Partition function of an Ising spin glass on a random graph

Spins σ = ±1 on sites a to o have H = −ΣJσσ′ over 28 bonds.
J = 1: bf, df, dm, gl, hk, im, jm
J = −1: ag, be, fo, gi, gn, hj, mo
J = 2: al, dh, dn, do, fh, fk
J = −2: am, bg, cd, ck, dl, eg, ho, km
Bound ln Z at kT = 3.

Bounds are rounded outwards (lower ones down, upper ones up), and the gaps between them come from the printed numbers.

As a trial state, keep only the tree al, am, bg, cd, ck, dl, dn, eg, fh, fk, gi, gn, ho, jm. Correlations multiply along it, with t₁ = tanh(1/3) = 0.3215 and t₂ = tanh(2/3) = 0.5828, so the other bonds' J⟨σσ⟩ are: ag via ldn, −t₁t₂³; be via g, −t₂²; bf via gndck, t₁t₂⁵; df via ck, t₂³; dh via ckf, 2t₂⁴; dm via la, t₂³; do via ckfh, −2t₂⁵; fo via h, t₂²; gl via nd, t₁t₂²; hj via fkcdlam, −t₁t₂⁷; hk via f, t₂²; im via gndla, t₁²t₂⁴; km via cdla, −2t₂⁵; mo via aldckfh, t₂⁸. Gibbs–Bogoliubov adds (t₂² + t₁t₂² + 2t₂³ − t₁t₂³ + 2t₂⁴ − 4t₂⁵ + t₁²t₂⁴ + t₁t₂⁵ − t₁t₂⁷ + t₂⁸)/T to 15 ln 2 + 11 ln cosh(2/3) + 3 ln cosh(1/3), so ln Z ≥ 13.103. Retuning the tree's correlations gives 13.288, with fk moving most, to 0.86.

If a random tree contains each bond with probability ρ, then H is the mean of tree models with couplings J/ρ, and convexity bounds ln Z from above. With the three trees
am, be, bf, bg, ck, dh, dl, dn, fo, gi, hj, hk, ho, mo
al, bg, cd, ck, dh, dl, dm, do, eg, fh, gl, gn, im, jm
ag, al, am, bg, cd, df, dn, do, eg, fh, fk, gi, jm, km
equally likely, ln Z ≤ 15 ln 2 + (32/3) ln cosh(1) + ln cosh(2/3) + ln cosh(2) + (4/3) ln cosh(1/2) ≤ 16.717. Weighting all spanning trees by Π|J| makes ρ = |J| times the effective resistance: it runs from about 0.24 on df to about 0.75 on dn. The unrounded values give 16.734.

Any n sites can hold Σρ ≤ n − 1, and within that limit the best ρ evens out |J|/ρ. Taking the densest part each time, and then contracting it, gives the bonds among c, d, f, h, k, m, o, with Σ|J| = 21 for six tree bonds; then al, am, dl, with Σ|J| = 6 for two tree bonds; then ag, be, bf, bg, dn, eg, gl, gn, with Σ|J| = 11 for four tree bonds; then gi, hj, im, jm, with Σ|J| = 4 for two tree bonds. So ln Z ≤ 15 ln 2 + 6 ln cosh(7/6) + 2 ln cosh(1) + 4 ln cosh(11/12) + 2 ln cosh(2/3) ≤ 16.564, whatever the signs.

Splitting Z by the relative signs of some spins merges them into one, which feels the sum of their fields. Each line bounds one branch's ln Z with its own best ρ, after any constant ΣJσσ′/T among the merged spins.
d = o: field −2c − 2l + 2n; 2/3 + 14 ln 2 + 11 ln cosh(28/33) + 2 ln cosh(2/3) ≤ 14.346
d = −o: field −2c + 2f + 4h − 2l + 2m + 2n; −2/3 + 14 ln 2 + 2 ln cosh(4/3) + 3 ln cosh(11/9) + 2 ln cosh(1) + 4 ln cosh(11/12) + 2 ln cosh(2/3) ≤ 15.059
d = o = k: field −4c + 2f + h − 2l − 2m + 2n; 2/3 + 13 ln 2 + ln cosh(4/3) + 9 ln cosh(8/9) + 2 ln cosh(2/3) ≤ 13.96703
d = o = −k: field −2f − h − 2l + 2m + 2n; 2/3 + 13 ln 2 + 9 ln cosh(8/9) + 2 ln cosh(2/3) ≤ 13.25967
d = −o = k: field −4c + 4f + 5h − 2l + 2n; −2/3 + 13 ln 2 + 2 ln cosh(11/6) + ln cosh(4/3) + 6 ln cosh(5/6) + 3 ln cosh(2/3) ≤ 13.88408
d = −o = −k: field 3h − 2l + 4m + 2n; −2/3 + 13 ln 2 + ln cosh(4/3) + 3 ln cosh(1) + 5 ln cosh(13/15) + 2 ln cosh(2/3) ≤ 12.44906
The table sums Z over these branches and those of further splits, giving each its own retuned tree for the lower bound. The spins are picked greedily for the upper bound, in an untimed search. Gaps are relative to ln Z − 15 ln 2, which by enumeration is 3.432.
spins merged | ln Z ≥ | ln Z ≤ | gap | time
do | 13.441 | 15.458 | 59% | 0.1 s
dok | 13.533 | 14.935 | 41% | 0.2 s
doka | 13.655 | 14.714 | 31% | 0.4 s
dokal | 13.667 | 14.441 | 23% | 0.7 s
dokalj | 13.693 | 14.357 | 19% | 1 s
dokaljh | 13.711 | 14.315 | 18% | 2 s
dokaljhn | 13.732 | 14.285 | 16% | 3 s

Of eight rings of 3 bonds, agl, beg, dfo, dho and dmo are frustrated; of 20 rings of 4 bonds, 10 are frustrated. Enumeration gives the levels −28 (×4), −26 (×12), −24 (×44), −22 (×100), … and ln Z = 13.829. Bethe's choice ρ = 1 gives 14.066. At other temperatures, without branching, ln Z is bounded as follows.
T | tree ≥ | exact | reweighted ≤
12 | 10.56 | 10.64 | 10.85
6 | 11.08 | 11.33 | 12.13
3/2 | 20.71 | 21.27 | 29.03
3/4 | 38.80 | 38.96 | 56.71